Two bosons on a ring with two barriers

Two bosons (ħ = m = 1) move in the continuum on a ring of circumference 12, with −6 ≤ x ≤ 6, in the potential v(x) = χ[−1.5, −0.5] + χ[0.75, 1.25], where χ is 1 on its interval and 0 elsewhere. They have the softened dipolar repulsion w(r) = 0.5/(r² + 0.5625)^(3/2) along the chord r = (12/π)|sin(πΔx/12)|. E is the lowest level without flux. What does a flux Φ of half a quantum do?

Bounds, including those on w and one-particle levels, are rounded outwards (lower ones down, upper ones up). Tabulated gaps come from the printed numbers.

The lowest one-particle levels are:
Φ | orbital | free wavenumber | energy to first order in v | certified at least
0 | 1 | 0 | 0 + 0.1250 | 0.0395
0 | 2, 3 | ±(1/6)π | 0.1371 + 0.1250 ± 0.0689 | 0.1711, 0.3183
0 | 4, 5 | ±(1/3)π | 0.5483 + 0.1250 ± 0.0599 | 0.6359, 0.7045
½ | 1, 2 | ±(1/12)π | 0.0343 + 0.1250 ± 0.1093 | 0.0430, 0.1530
Dropping w gives E ≥ 2 × 0.0395 = 0.0790, and w ≥ w(12/π) ≥ 0.008 raises that to 0.0870.

A preliminary trial state gives E ≤ 0.2. Bazley's inequality w ≥ P[P(w + c)⁻¹P]⁻¹P − c holds for any projection P and shift c > 0. If P keeps the orbital products with energy under the cutoff 0.2 + c, all others stay at or above 0.2, and a finite matrix gives the bound. For the orbitals (1,1) alone, ⟨w⟩ ≈ 0.228 would become 1/3.338 − 0.2 ≈ 0.100 at c = 0.2. The cutoff 0.4 keeps (1,1), (1,2), (1,3) and (2,2), where 1/(w + 0.2) ≈ [[3.338, −0.016, −0.585, −0.808], [−0.016, 2.889, 0.055, −0.004], [−0.585, 0.055, 3.392, 0.500], [−0.808, −0.004, 0.500, 3.514]]. From unrounded entries and orbital energies, H becomes [[0.203, 0.001, 0.046, 0.068], [0.001, 0.357, −0.006, 0.001], [0.046, −0.006, 0.466, −0.033], [0.068, 0.001, −0.033, 0.447]], which gives 0.175. The best trial state's main configurations in the first eight orbitals have these uncertified weights.
orbitals | energy | in that matrix's lowest state | in the best trial state
(1,1) | 2 × 0.0395 = 0.0790 | 0.9001 | 0.7986
(2,2) | 2 × 0.1711 = 0.3422 | 0.0674 | 0.1225
(1,3) | 0.0395 + 0.3183 = 0.3578 | 0.0324 | 0.0641
(3,3) | 2 × 0.3183 = 0.6366 | left out | 0.0084
(2,4) | 0.1711 + 0.6359 = 0.8070 | left out | 0.0015
(2,5) | 0.1711 + 0.7045 = 0.8756 | left out | 0.0009
(4,4) | 2 × 0.6359 = 1.2718 | left out | 0.0008
all others | – | 0.0001 | 0.0032

Rayleigh–Ritz gives upper bounds, and gaps are relative to w's effect, 0.117.
c | cutoff | states | lower | upper | gap | time
0.2 | 0.4 | 4 | 0.175 | 0.208 | 28% | 40 ms
1 | 1.2 | 12 | 0.1931 | 0.1996 | 5.6% | 40 ms
3 | 3.2 | 38 | 0.19545 | 0.19622 | 0.66% | 40 ms
10 | 10.2 | 120 | 0.195747 | 0.195793 | 0.039% | 60 ms
30 | 30.2 | 351 | 0.1957564 | 0.1957656 | 0.0079% | 0.17 s
So 0.1957564 ≤ E ≤ 0.1957656. Even without w, the enclosures of the orbital energies would leave a gap of 4.2×10⁻⁶. The trial state has ⟨w⟩ ≈ 0.0550 and largest natural occupations 1.713, 0.251, 0.034, 0.002.

The same method encloses the other state.
state | bound without w | main orbitals and weight | lower | upper | minus E
lowest level at Φ = ½ | 0.0860 | (1,1), 77% | 0.2097159 | 0.2097223 | [0.0139503, 0.0139659]
The flux raises the ground state by between 0.0139503 and 0.0139659.

Other repulsions give:
w | ground state at Φ = 0 | at Φ = ½ | shift
0.05/(r² + 0.5625)^(3/2) | [0.10032, 0.10033] | [0.10849, 0.10850] | [0.00816, 0.00818]
0.125/(r² + 0.5625)^(3/2) | [0.12641, 0.12643] | [0.13623, 0.13625] | [0.00980, 0.00984]
0.25/(r² + 0.5625)^(3/2) | [0.15812, 0.15814] | [0.17003, 0.17005] | [0.01189, 0.01193]
0.75/(r² + 0.5625)^(3/2) | [0.21795, 0.21797] | [0.23264, 0.23266] | [0.01467, 0.01471]